How a Zeeman field on H polarizes the rest of BeH₃⁻

BeH₃⁻ is trigonal planar, in the yz plane with one bond along z. It has Be–H = 1.42 Å. Ĥ is the Coulomb Hamiltonian of 6 electrons (2 more are frozen) in 7 orbitals: 2a₁′² 1e′⁴ of Hartree–Fock (RHF) in aug-cc-pVDZ, and the 4 virtual combinations closest to the ANO-RCC-MB space. Its rounded integrals define a finite-basis problem, not the continuum one. Energies are in Eh, with totals counted from E(RHF) = −16.343 Eh. The Fock levels are 2a₁′ −0.270 (59% on H), 1e′ −0.162 (59% on H), 1a₂″ 0.357 (100% on Be), 3a₁′ 0.725 (59% on Be) and 2e′ 0.760 (59% on Be). Percentages are uncertified weights of orbitals on sets of like atoms and, below, of vectors in excitations i → a of the RHF determinant (only the largest are listed).

ψ is the lowest of 152 ¹A₁ states (in C₂v), with energy E₀. Let O_b be the valence spin S_z on atom b, in Löwdin-orthogonalized projections of the valence ANO-RCC-MB functions. Adding −εO_a to Ĥ, where a is one of the H atoms, changes ⟨O_b⟩ by εR_b to first order. Bound R_b, first when b is one of the H atoms, 2 bonds away. Bounds are rounded outwards. Widths are taken from the printed bounds; other table entries, intermediate steps and diagnostics use unrounded values.

As an exception, the self-response's ratio to the uncoupled one comes from the printed numbers. Its range is rounded outwards.

R_b = 2⟨f|K⁻¹|g⟩, where K = Ĥ − E₀, and f and g are O_aψ and O_bψ, both triplets. An untimed diagonalization, then verified, supplies ψ and the gap in K ⪰ Δ for each symmetry in which f has a part:
symmetry | states | lowest state | Δ | f consists of | ‖f‖ | ‖g‖ | ⟨f, g⟩
³A₁ | 142 | 57% 1e′ → 3a₁′ | 0.446 | 43% 1e′ → 2e′ and 23% 1e′ → 3a₁′ | 0.3783 | 0.2689 | 0.0015

For any x and y, with residuals r = f − Kx and s = g − Ky, J = ⟨f, y⟩ + ⟨x, s⟩ is off by ⟨r|K⁻¹|s⟩. As ‖2K⁻¹ − 1/Δ‖ ≤ 1/Δ, R_b lies in 2J + (⟨r, s⟩ ± ‖r‖‖s‖)/Δ (Barnsley–Robinson). With x = y = 0 this is (0.001529 ± 0.3783×0.2689)/0.446 ≈ [−0.23, 0.24]. Taking x = f/ω, with f's mean excitation energy ω = 0.478, and y likewise, gives 0.01253 + (−0.001200 ± 0.05816×0.03346)/0.446 ≈ [0.0054, 0.0142]. Later rows make J stationary in larger spaces: the span of O_cψ over all atoms c, or excitations of the determinant. Widths are relative to the uncertified R_b = 0.00912.
x and y | dimension | ms | 2J | centre shift | ± | R_b | relative width | R_a
x = y = 0 | 0 | 0.5 | 0 | 0.003 | 0.228 | [−0.23, 0.24] | 5150% | [0.00, 0.65]
x ∝ f, y ∝ g | 1 | 0.4 | 0.01253 | −0.00269 | 0.00436 | [0.0054, 0.0142] | 96% | [0.599, 0.615]
span of all O_cψ | 2 | 0.8 | 0.01253 | −0.00256 | 0.00424 | [0.0057, 0.0142] | 93% | [0.599, 0.615]
singles | 5 | 0.6 | 0.009 | 0.003 | 0.054 | [−0.05, 0.07] | 1320% | [0.56, 0.72]
up to doubles | 27 | 0.8 | 0.007 | 0.004 | 0.052 | [−0.05, 0.07] | 1320% | [0.56, 0.72]
up to triples | 81 | 0.8 | 0.00915 | 0 | 0.0012 | [0.0079, 0.0104] | 27% | [0.6071, 0.6106]
up to quadruples | 123 | 1 | 0.00909 | 0.00011 | 0.00075 | [0.0084, 0.0100] | 18% | [0.6074, 0.6096]
up to quintuples | 141 | 1 | 0.0091163 | −0.0000013 | 0.0000013 | [0.009113, 0.009117] | 0.044% | [0.607805, 0.607812]

2J is no bound off the diagonal: it is too high in the row 'x ∝ f, y ∝ g' and too low in 'up to doubles'. The 2 vectors made from the correlated ψ give an interval 14 times narrower than the 27 excitations of the determinant.

For all atoms, beside the uncertified sum over uncoupled RHF orbitals:
b | bonds from H | ⟨f, g⟩ | uncoupled | x ∝ f, y ∝ g | span of all O_cψ | up to quintuples | first of all the trial spaces to fix the sign
H | 0 | 0.1431 | 0.256 | [0.599, 0.615] | [0.599, 0.615] | [0.607805, 0.607812] | x ∝ f, y ∝ g
Be | 1 | −0.1462 | −0.256 | [−0.634, −0.619] | [−0.634, −0.619] | [−0.626039, −0.626038] | x ∝ f, y ∝ g
H (×2) | 2 | 0.0015 | −0.0003 | [0.0054, 0.0142] | [0.0057, 0.0142] | [0.009113, 0.009117] | x ∝ f, y ∝ g

The signs provably alternate with the number of bonds. By the best bounds on R_a, the self-response is 2.37 to 2.38 times the uncoupled one.